The total spin of the ground state of a Heisenberg magnet on a hexagon

Site i has spin sᵢ and spin vector Sᵢ (ħ = 1). How large can the total spin of a ground state be, and how much does a larger spin cost?
  (a) H = S₁·S₂ + 3S₁·S₆ + 4S₂·S₃ + 4S₃·S₄ + 4S₄·S₅ + 4S₅·S₆, with all spins 1/2
  (b) H = 2S₁·S₂ + S₁·S₆ + 2S₂·S₃ + S₃·S₄ + 2S₄·S₅ + 2S₅·S₆, with all spins 1/2

Bounds are rounded outwards (lower ones down, upper ones up). Percentages come from the rounded numbers as printed.

(a) First take 3a + 5b − c, where a = (1,2)(3,4)(5,6), b = (1,6)(2,3)(4,5), c = (1,5)(2,4)(3,6) are products of singlets (↑↓ − ↓↑)/√2. Between two of them, Sᵢ·Sⱼ is −3/4 or 3/4 times the overlap if their bonds link i to j in an odd or even number of steps, and otherwise 0. So
  ⟨a|H|a⟩ = (3/4)(−1 − 4 − 4) = −27/4
  ⟨a|b⟩ = 1/4, ⟨a|H|b⟩ = (3/16)(−1 − 3 − 4 − 4 − 4 − 4) = −15/4
  ⟨a|c⟩ = 1/4, ⟨a|H|c⟩ = (3/16)(−1 + 3 + 4 − 4 − 4 − 4) = −9/8
  ⟨b|H|b⟩ = (3/4)(−3 − 4 − 4) = −33/4
  ⟨b|c⟩ = 1/4, ⟨b|H|c⟩ = (3/16)(−1 − 3 − 4 + 4 − 4 + 4) = −3/4
  ⟨c|H|c⟩ = (3/4)(0) = 0
and ⟨H⟩ = [9·(−27/4) + 30·(−15/4) − 6·(−9/8) + 25·(−33/4) − 10·(−3/4)]/[9 + 30·(1/4) − 6·(1/4) + 25 − 10·(1/4) + 1] = −1461/154 ≤ −9.4870.

If the spins of two groups of sites add up to p ≥ q, the scalar product of their spin vectors is at least −q(p + 1). Two groups of sites whose spins add up to p and q have, at total spin S, a scalar product of at least [S(S+1) − p(p+1) − q(q+1)]/2. When a block's field μ equals one of its allowed values of S, S(S+1)/2 − μS is least there. A multiplet of spin 1 or more has a member with Σᵢ Sᵢᶻ ≥ 1. On it, write H as the sum of the left sides in
  S₁·S₂ − (S₁ + S₂)ᶻ ≥ (2 − 2·(3/4))/2 − 1 = −3/4
  (5/3)[S₁·S₆ − (S₁ + S₆)ᶻ] ≥ (5/3)[(2 − 2·(3/4))/2 − 1] = −5/4
  (5/3)[S₂·S₃ − (S₂ + S₃)ᶻ] ≥ −5/4
  S₃·S₄ − (S₃ + S₄)ᶻ ≥ −3/4
  (5/3)[S₄·S₅ − (S₄ + S₅)ᶻ] ≥ −5/4
  S₅·S₆ − (S₅ + S₆)ᶻ ≥ −3/4
  (7/3)S₃·(S₂ + S₄) ≥ −(7/3)·(1/2)·2 = −7/3
  (2/3)S₄·(S₃ + S₅) ≥ −(2/3)·(1/2)·2 = −2/3
  (5/3)S₅·(S₄ + S₆) ≥ −(5/3)·(1/2)·2 = −5/3
  (4/3)S₆·(S₁ + S₅) ≥ −(4/3)·(1/2)·2 = −4/3
  (8/3)Σᵢ Sᵢᶻ ≥ 8/3
The shared terms add up: −1 − 5/3 + 8/3 = 0 for S₁ᶻ, S₂ᶻ, S₄ᶻ; 5/3 + 4/3 = 3 for S₁·S₆; −5/3 − 1 + 8/3 = 0 for S₆ᶻ, S₃ᶻ, S₅ᶻ; 5/3 + 7/3 = 4 for S₂·S₃; 1 + 7/3 + 2/3 = 4 for S₃·S₄; 5/3 + 2/3 + 5/3 = 4 for S₄·S₅; 1 + 5/3 + 4/3 = 4 for S₅·S₆. So its energy is at least −28/3 ≥ −9.3334.

Every ground state therefore has spin 0, and reaching spin 1 costs at least −28/3 + 1461/154 = 71/462 ≥ 0.1536. Numerically (uncertified) the two energies are −9.546 and −7.664, so that is 8.2% of the true cost.

(b) First take 3a + 3b − c, where a = (1,2)(3,4)(5,6), b = (1,6)(2,3)(4,5), c = (1,3)(2,5)(4,6). So
  ⟨a|H|a⟩ = (3/4)(−2 − 1 − 2) = −15/4
  ⟨a|b⟩ = 1/4, ⟨a|H|b⟩ = (3/16)(−2 − 1 − 2 − 1 − 2 − 2) = −15/8
  ⟨a|c⟩ = 1/4, ⟨a|H|c⟩ = (3/16)(−2 − 1 + 2 − 1 + 2 − 2) = −3/8
  ⟨b|H|b⟩ = (3/4)(−1 − 2 − 2) = −15/4
  ⟨b|c⟩ = 1/4, ⟨b|H|c⟩ = (3/16)(2 − 1 − 2 − 1 − 2 + 2) = −3/8
  ⟨c|H|c⟩ = (3/4)(0) = 0
and ⟨H⟩ = [9·(−15/4) + 18·(−15/8) − 6·(−3/8) + 9·(−15/4) − 6·(−3/8)]/[9 + 18·(1/4) − 6·(1/4) + 9 − 6·(1/4) + 1] = −387/82 ≤ −4.7195.

A multiplet of spin 1 or more has a member with Σᵢ Sᵢᶻ ≥ 1. On it, write H as the sum of the left sides in
  S₁·S₂ − (S₁ + S₂)ᶻ ≥ −3/4
  S₁·S₆ − (S₁ + S₆)ᶻ ≥ −3/4
  S₂·S₃ − (S₂ + S₃)ᶻ ≥ −3/4
  S₃·S₄ − (S₃ + S₄)ᶻ ≥ −3/4
  S₄·S₅ − (S₄ + S₅)ᶻ ≥ −3/4
  S₅·S₆ − (S₅ + S₆)ᶻ ≥ −3/4
  S₂·(S₁ + S₃) ≥ −(1/2)·2 = −1
  S₅·(S₄ + S₆) ≥ −1
  2Σᵢ Sᵢᶻ ≥ 2
Here 1 + 1 = 2 for S₁·S₂, S₂·S₃, S₄·S₅, S₅·S₆; −1 − 1 + 2 = 0 for S₁ᶻ, S₂ᶻ, S₆ᶻ, S₃ᶻ, S₄ᶻ, S₅ᶻ. So its energy is at least −9/2 = −4.5.

Every ground state therefore has spin 0, and reaching spin 1 costs at least −9/2 + 387/82 = 9/41 ≥ 0.2195. Numerically the two energies are −4.736 and −3.889, so that is 26% of the true cost.